A rotating quantum dot: 6 electrons (5 up, 1 down) with angular momentum 14 at coupling 1/2

In the 2D continuum and in oscillator units, 6 electrons (5 up, 1 down) have H = Σ (pᵢ² + rᵢ²)/2 + Σ 1/(2rᵢⱼ), with 15 pairs. Bound the lowest energy E with total angular momentum 14.

Final and intermediate bounds are rounded outwards (lower ones down, upper ones up), with their coefficients rounded in the safe direction. Gaps come from the printed bounds.

1. No repulsion. Angular momentum 14 takes at least 14 quanta, so E ≥ 14 + 6 = 20.

2. A tangent. 1/r is convex in r², so 1/r ≥ 3/(2d) − r²/(2d³) for any d > 0, which leaves a solvable oscillator. The sum of rᵢⱼ² is the particle number times the sum of squared distances from the centre of mass, so only the relative modes soften, to a frequency Ω. Here Ω² = 1 − 3/d³ and the constant is 11.25/d. The 14 quanta cost 1 each in the centre of mass and Ω < 1 otherwise, so with zero-point motion the oscillators give at least 1 + 19Ω. At and near the optimized d:
d = 2.6: Ω = √(1 − 3/2.6³) ≥ 0.9106 and E ≥ 1 + 19·0.9106 + 11.25/2.6 ≥ 22.628
d = 2.9: Ω = √(1 − 3/2.9³) ≥ 0.9364 and E ≥ 1 + 19·0.9364 + 11.25/2.9 ≥ 22.670
d = 3.6: Ω = √(1 − 3/3.6³) ≥ 0.9673 and E ≥ 1 + 19·0.9673 + 11.25/3.6 ≥ 22.503

3. A determinant. Fill the unit oscillator's orbitals, labelled by right and left circular quanta: (0,0) (1,0) (2,0) (3,0) (4,0) for spin up; (4,0) for spin down. The pair distribution follows from the form factors ⟨a|e^(ik·r)|b⟩, quoted without e^(−x/2), where x = k²/2. Each mode contributes the Laguerre polynomial Lₙ(y) on the diagonal, and the squared modulus (m!/n!)y^(n−m)[Lₘ^(n−m)(y)]² between m < n quanta, with y = x/2. The squared form factors between different orbitals are x/2 for (0,0)(1,0); x²/8 for (0,0)(2,0); x³/48 for (0,0)(3,0); x⁴/384 for (0,0)(4,0); x − x²/2 + x³/16 for (1,0)(2,0); 3x²/8 − x³/8 + x⁴/96 for (1,0)(3,0); x³/12 − x⁴/48 + x⁵/768 for (1,0)(4,0); 3x/2 − 3x²/2 + x³/2 − x⁴/16 + x⁵/384 for (2,0)(3,0); 3x²/4 − x³/2 + 11x⁴/96 − x⁵/96 + x⁶/3072 for (2,0)(4,0); 2x − 3x² + 13x³/8 − 19x⁴/48 + 3x⁵/64 − x⁶/384 + x⁷/18432 for (3,0)(4,0).
The diagonal form factors sum to 6 − 7x + 2x² − 3x³/16 + x⁴/192, whose square is 36 − 84x + 73x² − 121x³/4 + 107x⁴/16 − 79x⁵/96 + 43x⁶/768 − x⁷/512 + x⁸/36864.
Exchange removes the sum of all squared moduli, 5 + 5x²/2 − 5x³/4 + 5x⁴/12 − 9x⁵/128 + 31x⁶/4608 − x⁷/3072 + x⁸/147456 (spin up) and 1 − 4x + 11x²/2 − 19x³/6 + 173x⁴/192 − 13x⁵/96 + 25x⁶/2304 − x⁷/2304 + x⁸/147456 (spin down).
Halving the rest, Σ⟨e^(ik·rᵢⱼ)⟩ = (15 − 40x + 65x²/2 − 155x³/12 + 1031x⁴/384 − 79x⁵/256 + 59x⁶/3072 − 11x⁷/18432 + x⁸/147456)e^(−x). By Fourier transformation, xʲe^(−x) adds to ⟨rˢ⟩ the Gaussian's value times (−s/2)(1 − s/2)…(j − 1 − s/2).
In Σ⟨1/rᵢⱼ⟩ the powers of x count as 1, 1/2, 3/4, 15/8, … times √(π/2), which gives (15 − 20 + 195/8 − 775/32 + 36085/2048 − 74655/8192 + 204435/65536 − 165165/262144 + 225225/4194304)·√(π/2) ≤ 7.7779.
Its centre of mass isn't in the ground state, so the determinant is kept whole, with the oscillator energy 20, half of it kinetic.

4. The upper bound. Stretching that state by t gives ⟨H⟩ ≤ 10/t² + 10t² + 3.8890/t. At t = 1.05, E ≤ 23.800.

Result: 22.670 ≤ E ≤ 23.800. The gap is 29.7% of the trial energy's rise above step 1, 3.8.

The single tangent and the same determinant at other couplings, with gaps relative to the upper bound's rise above 20:
Coupling 0.1: 20.5421 ≤ 1 + 19·√(1 − 0.6/2.8³) + 2.25/2.8 ≤ E ≤ 10(1.01² + 1/1.01²) + 0.77779/1.01 ≤ 20.7741, a gap of 30.0%
Coupling 0.3: 21.6150 ≤ 1 + 19·√(1 − 1.8/2.8³) + 6.75/2.8 ≤ E ≤ 10(1.03² + 1/1.03²) + 2.33337/1.03 ≤ 22.3004, a gap of 29.8%
Coupling 0.75: 23.976 ≤ 1 + 19·√(1 − 4.5/2.9³) + 16.875/2.9 ≤ E ≤ 10(1.07² + 1/1.07²) + 5.833425/1.07 ≤ 25.636, a gap of 29.5%
Coupling 1.25: 26.521 ≤ 1 + 19·√(1 − 7.5/3³) + 28.125/3 ≤ E ≤ 10(1.11² + 1/1.11²) + 9.722375/1.11 ≤ 29.197, a gap of 29.1%
Coupling 2.5: 32.569 ≤ 1 + 19·√(1 − 15/3.2³) + 56.25/3.2 ≤ E ≤ 10(1.22² + 1/1.22²) + 19.44475/1.22 ≤ 37.541, a gap of 28.3%